Stability against breakup of charges (−3, +4, −2, +1) of masses (10, 5, 1.5, 1) in a plane

Four point charges move in a continuous plane, with H = Σ pᵢ²/2mᵢ + Σᵢ<ⱼ qᵢqⱼ/rᵢⱼ and ħ = 1. Particles 1 to 4 have charges −3, +4, −2, +1 and masses 10, 5, 1.5, 1. E is the bottom of the spectrum, at zero total momentum. Labels such as 12 name groups of particles. Is there a bound state, and by how much?

All bounds are rounded outwards (lower ones down, upper ones up). Percentages come from the printed numbers and, except the first trial function's, are rounded down.

By the HVZ theorem the continuum starts at the lowest breakup into two fragments. A trial energy proves binding only against lower bounds on those. A fragment with no attraction counts as 0, and a pair with attraction −g/r and ν = 1/mᵢ + 1/mⱼ has −2g²/ν. Triples are bounded below by a verified local energy (Barta) or by their pairs. Upper bounds come from Gaussians or from their own breakups. Rounded outwards:
12: g = 12, ν = 0.3, energy −960
14: g = 3, ν = 1.1, energy [−16.37, −16.36]
23: g = 8, ν = 13/15, energy [−147.70, −147.69]
34: g = 2, ν = 5/3, energy −4.8
123: [−976.61, −972.29], at least 1.2% below its pair 12
124: [−961.61, −960.00], not shown to be below its pair 12
134: [−16.39, −16.36], not shown to be below its pair 14
234: [−147.93, −147.69], not shown to be below its pair 23

The breakups are:
fragments | their charges | energy
123 + 4 | −1, +1 | [−976.61, −972.29]
12 + 34 | +1, −1 | −964.8
124 + 3 | +2, −2 | [−961.61, −960.00]
14 + 23 | −2, +2 | [−164.07, −164.05]
234 + 1 | +3, −3 | [−147.93, −147.69]
134 + 2 | −4, +4 | [−16.39, −16.36]
13 + 24 | −5, +5 | 0
The lowest is 123 + 4. If the lowest breakup has oppositely charged fragments, their 1/r tail binds them. Here every breakup is of that type. So the system is bound whatever a trial function gives.

A first trial function is exp(−Σ aᵢⱼrᵢⱼ²), with a₁₂ = 2500, a₁₄ = 0.64, a₂₃ = 8.5, a₃₄ = 0.52 and the rest zero. Its kinetic energy is Σaν ≈ (2500 × 0.3 + 0.64 × 1.1 + 8.5 × 13/15 + 0.52 × 5/3) ≈ 759. Each ⟨1/r⟩ is √(2π/Ω), where Ω is the pair's resistance in a network of conductances aᵢⱼ: Ω₁₂ = 4.000×10⁻⁴, Ω₁₃ = 0.1142, Ω₁₄ = 0.8850, Ω₂₃ = 0.1138, Ω₂₄ = 0.8851, Ω₃₄ = 0.8968. The potential energy is −12 × 125.3 + 6 × 7.417 − 3 × 2.665 − 8 × 7.431 + 4 × 2.664 − 2 × 2.647 ≈ −1521. The total, about −762, is 22% short of −976.61.

Sums of such Gaussians, with every aᵢⱼ locally optimized as a random search adds terms, under a growing cap on their widths, give in ball arithmetic the upper bounds U. Margins are relative, and rounded down.
Gaussians | U | margin below −976.61 | below −972.29 (no proof) | seconds
1 | −763 | −21.9% | −21.6% | 0.02
3 | −956 | −2.12% | −1.68% | 0.07
8 | −970 | −0.677% | −0.236% | 0.2
20 | −973.42 | −0.327% | 0.116% | 0.7
60 | −974.11 | −0.256% | 0.187% | 1.8
200 | −974.21 | −0.246% | 0.197% | 7.2

The system is bound, as argued above. But U doesn't get below −976.61, so no least binding energy is proved. A separate splitting of H into triples gives E ≥ −979.6, so the binding energy is at most 7.31.

In the last trial state (⟨1/r⟩ is rounded so as to raise the energy, and ⟨r⟩ is uncertified):
pairs | qᵢqⱼ | ⟨1/r⟩ | ⟨r⟩ | ⟨r⟩ of the pair alone
12 | −12 | 159.74 | 0.0125 | 0.0125
13 | +6 | 11.607 | 0.170 | –
14 | −3 | 3.1300 | 0.562 | 0.183
23 | −8 | 12.129 | 0.170 | 0.0542
24 | +4 | 3.1190 | 0.562 | –
34 | −2 | 3.5686 | 0.559 | 0.417